Sum-rule bounds on the π polarizability of cyclooctatetraene

Cyclooctatetraene, C₈H₈, is the planar ring CH–CH–CH–CH–CH–CH–CH–CH, numbered 1 to 8 in that order. The ring atoms lie on a circle in the yz plane, with z pointing from its centre to the middle of C1–C2 and numbers increasing from +z towards +y, and outside bonds are radial. Its bonds, and their symmetric copies, are C1–C2 = 1.35, C2–C3 = 1.47 and C–H = 1.09 Å. Ĥ is the Coulomb Hamiltonian of 8 π electrons (48 more are frozen) in 8 orbitals: π₁² π₂² π₃² π₄² of Hartree–Fock (RHF) in cc-pVDZ, and the 4 virtual π combinations closest to the STO-3G space. Its rounded integrals define a finite-basis problem, not the continuum one. Energies are in Eh, with totals counted from E(RHF) = −307.525 Eh. The Fock levels are π₁ −0.482, π₂ −0.401, π₃ −0.401, π₄ −0.262, π₅ 0.113, π₆ 0.325, π₇ 0.325 and π₈ 0.466. Percentages are uncertified weights of vectors in excitations i → a of the RHF determinant (only the largest are listed).

ψ is the lowest of 468 ¹Ag states (in D₂h). An excited state n, at ω above it, has strength s = |⟨n|Z|ψ⟩|², where Z sums the electrons' coordinates. Bound α_zz = 2Σs/ω in atomic units, from the sums m_k = Σsωᵏ, which are expectation values in ψ, and a sharp floor under ω. Bounds are rounded outwards. Widths are taken from the printed bounds; other table entries, intermediate steps and diagnostics use unrounded values.

Z takes ψ into 432 excited ¹B₁u states, as 43% π₄ → π₇ and 42% π₂ → π₅. The lowest (35% π₂ → π₅) has ω ≥ Δ = 0.298. Both ψ and Δ come from an untimed diagonalization, and are then verified. The sums are m₀ = 5.32562, m₁ = 2.32134, m₂ = 1.03079 and m₃ = 0.471664. Putting every ω at Δ gives Unsöld's α_zz ≤ 2m₀/Δ = 10.651/0.298 ≈ 35.8. The mean is a₁ = m₁/m₀ = 0.43588, so by convexity α_zz ≥ 10.651/0.43588 ≈ 24.43. With the variance b₁² = m₂/m₀ − a₁² ≈ 0.00356, the worst case is a 2×2 matrix with elements a₁, b₁ and a* that has one level at Δ. That needs a* = 0.298 + 0.00356/(0.43588 − 0.298) ≈ 0.3238, so α_zz ≤ 10.651/(0.43588 − 0.00356/0.3238) ≈ 25.07. From m₃ the true element is a₂ ≈ 0.7437, and 10.651/(0.43588 − 0.00356/0.7437) ≈ 24.70 is a lower bound again. In general the sums through m_2k fix k Lanczos steps, and α_zz = 2m₀/(a₁ − b₁²/(a₂ − b₂²/…)). As the derivatives of 1/ω alternate in sign, this is too low when cut off after a_k (Gauss), and too high when closed by the a* that puts a pole at Δ (Radau):
k | a_k | b_k | a* | α_zz ≥ | ≤ | width/middle
1 | 0.4359 | 0.05967 | 0.3238 | 24.43 | 25.07 | 2.6%
2 | 0.7437 | 0.2961 | 0.5068 | 24.707 | 24.791 | 0.34%
3 | 0.8737 | 0.4114 | 0.7594 | 24.750 | 24.769 | 0.077%
4 | 1.132 | 0.4443 | 0.8273 | 24.7608 | 24.7647 | 0.016%

The 4 steps take 1 ms. At k = 2, Gauss puts the rounded strengths 5.146 at 0.425 and 0.180 at 0.755, and Radau 0.312 at 0.298, 4.964 at 0.439 and 0.049 at 0.949. The uncertified spectrum's main lines are 0.146 at 0.299 (35% π₂ → π₅), 3.44 at 0.419 (50% π₂ → π₅) and 1.47 at 0.456 (57% π₄ → π₇). Radau's pole at Δ gives 8.4% of its bound, and the real level 4.0% of α_zz. The upper side has 32% of the unrounded slack. The oscillator strengths sum to 2m₁ = 4.64, against 8 active electrons.

At a frequency ν < 0.298, 2/ω becomes 1/(ω − ν) + 1/(ω + ν). At k = 4, the ν² coefficient of α_zz lies in [138.11, 138.65], and α_zz(ν) in:
ν | k = 1 | k = 2 | k = 4
0.089 | [25.49, 26.38] | [25.82, 25.97] | [25.9077, 25.9172]
0.18 | [29.4, 31.8] | [30.04, 30.56] | [30.283, 30.356]
0.27 | [39.6, 61.1] | [41.2, 48.1] | [42.5, 45.1]